Pairing of 18 active spin-½ fermions in an evenly spaced ladder of 4-fold levels: quasi-spin bounds

The model keeps six levels at ε = 0, 1, 2, 3, 4, 5 (in model units), with room for Ω = 2, 2, 2, 2, 2, 2 time-reversed pairs. All 18 spin-½ fermions are paired (seniority 0). With p_j pairs in level j, and S₊ = Σ S_j₊ creating a pair in any state,
H = 2 p₂ + 4 p₃ + 6 p₄ + 8 p₅ + 10 p₆ − G S₊S₋, G = 0.4.
Bound the lowest energy E in this sector.

Bounds are rounded outwards (lower ones down, upper ones up), and the terms that go into them to the safe side. Gaps come from the printed numbers, unless stated otherwise.

The levels are quasi-spins 1, 1, 1, 1, 1, 1, with S_j₊S_j₋ = p_j(Ω_j − p_j + 1). The Fermi sea p = (2, 2, 2, 2, 1, 0) gives E ≤ 32 − 0.4·(2·1 + 2·1 + 2·1 + 2·1 + 1·2) = 28. The total quasi-spin is ≤ 6, so its Casimir gives S₊S₋ ≤ 9·4 = 36 and E ≥ 32 − 0.4·36 = 17.6. The state φ that attains 36 fills each level to 3/4, and has energy (3/4)·60 − 14.4 ≤ 30.600.

Schur complement. The state φ draws 9 of 12 places without replacement, so its energy variance is (9·3/11)·[440/12 − (60/12)²] ≤ 28.6364. Orthogonal to φ the quasi-spin is ≤ 5, so S₊S₋ ≤ 8·3 and H ≥ 32 − 0.4·24 = 22.4. The lower root of (30.6 − E)(22.4 − E) = 28.6364 gives E ≥ 19.758.

Cauchy–Schwarz. Here the hole ordering S₊S₋ = S₋S₊ + 6 does better. With weights w = 0.08, 0.1, 0.13, 0.19, 0.24, 0.26 of sum 1, S₋S₊ ≤ Σ S_j₋S_j₊/w_j, so H ≥ Σ f_j(p_j) − 2.4 with convex f_j:
f₁ = −(0.4/0.08)(p + 1)(2 − p), increments 0, 10.000
f₂ = 2 p − (0.4/0.1)(p + 1)(2 − p), increments 2.000, 10.000
f₃ = 4 p − (0.4/0.13)(p + 1)(2 − p), increments 4.000, 10.154
f₄ = 6 p − (0.4/0.19)(p + 1)(2 − p), increments 6.000, 10.211
f₅ = 8 p − (0.4/0.24)(p + 1)(2 − p), increments 8.000, 11.333
f₆ = 10 p − (0.4/0.26)(p + 1)(2 − p), increments 10.000, 13.077
The 9 smallest increments end at 10.154 (next: 10.211) and give p = (2, 2, 2, 1, 1, 1), so E ≥ 0 + 4 + 8 + 1.7894 + 4.6666 + 6.923 − 2.4 ≥ 22.979.

Two-level pieces. Write H as a sum of five pieces, each with one step of the spectrum and a share of G, so that E is at least the sum of their minima. With q pairs above level k, a piece is tridiagonal in q, for two quasi-spins that Perron–Frobenius makes maximal.
k | piece | quasi-spins | q | lowest ≥
1 | 2 q − 0.004 S₊S₋ | 1, 5 | 7 to 9 | 13.8796
2 | 2 q − 0.004 S₊S₋ | 2, 4 | 5 to 8 | 9.9034
3 | 2 q − 0.112 S₊S₋ | 3, 3 | 3 to 6 | 3.4676
4 | 2 q − 0.148 S₊S₋ | 4, 2 | 1 to 4 | −0.7186
5 | 2 q − 0.132 S₊S₋ | 5, 1 | 0 to 2 | −2.9041
Piece 1 has diagonal (13.88, 15.896, 17.928) and off-diagonal −0.004·(√48, 6). Shifted by −13.8796, its pivots are 0.000400, 0.0964, 4.0 > 0.
Piece 2 has diagonal (9.904, 11.904, 13.92, 15.952) and off-diagonal −0.004·(√72, √84, √48). Shifted by −9.9034, its pivots are 0.000600, 0.0806, 4.00, 6.0 > 0.
Piece 5 has diagonal (−2.376, −1.432, 0.04) and off-diagonal −0.132·(6, √48). Shifted by 2.9041, its pivots are 0.528, 0.284, 0.0026 > 0.
Summing all five, E ≥ 23.627.

Barta. No off-diagonal element of H is positive, so E is at least the least local energy Hψ/ψ of any ψ > 0. With the amplitude Π x_j^p_j on each placement of the 9 pairs, Hψ/ψ = Σ 2ε_j p_j − G[9 + (Σ p_j/x_j)(Σ (Ω_j − p_j) x_j)]. For x = 1, 0.83, 0.66, 0.49, 0.32, 0.17, the five lowest of the 50 fillings p and the highest are
(2, 2, 2, 2, 1, 0): 32 − 0.4·(9 + 14.6466·0.66) ≥ 24.533
(0, 1, 2, 2, 2, 2): 58 − 0.4·(9 + 26.3315·2.83) ≥ 24.592
(1, 0, 2, 2, 2, 2): 56 − 0.4·(9 + 26.1267·2.66) ≥ 24.601
(2, 0, 1, 2, 2, 2): 52 − 0.4·(9 + 25.6115·2.32) ≥ 24.632
(2, 1, 0, 2, 2, 2): 50 − 0.4·(9 + 25.30116·2.15) ≥ 24.641
(0, 2, 2, 2, 2, 1): 50 − 0.4·(9 + 21.654·2.17) ≥ 27.604
So E ≥ 24.533.

The projected BCS state (S₁₊ + 0.8 S₂₊ + 0.61 S₃₊ + 0.41 S₄₊ + 0.24 S₅₊ + 0.13 S₆₊)⁹|0⟩/9! has a squared norm of about 0.000557, the t⁹ coefficient of (1 + t)² (1 + 0.64 t)² (1 + 0.3721 t)² (1 + 0.1681 t)² (1 + 0.0576 t)² (1 + 0.0169 t)². It has ⟨p⟩ ≈ 1.94, 1.90, 1.84, 1.66, 1.17, 0.495 and, from unrounded values, Σ 2ε_j⟨p_j⟩ ≤ 35.39585 and ⟨S₊S₋⟩ ≥ 25.28511, so E ≤ 35.39585 − 0.4·25.28511 ≤ 25.2819. Barta's least and greatest local energies Hψ/ψ for a converged ψ > 0 (50 components, 10 ms) give 25.2605 ≤ E ≤ 25.2606, with ⟨p⟩ ≈ 1.94, 1.90, 1.84, 1.67, 1.15, 0.507. That upper bound is a gain of 2.7394 on the sea, of which this projected state misses 0.78%.

The column G = 0.4 gives the gap from each lower bound above to 25.2606, as a share of that gain. The other two use their own gains, and retuned, unrounded bounds.
method | G = 0.1 | G = 0.4 | G = 1.6 | time
Casimir | 2317% | 280% | 38% | <1 ms
Schur | 3121% | 201% | 5.3% | <1 ms
Cauchy–Schwarz | 434% | 83% | 33% | 30 ms
two-level pieces | 405% | 60% | 3.0% | 70 ms
Barta | 154% | 27% | 0.96% | 50 ms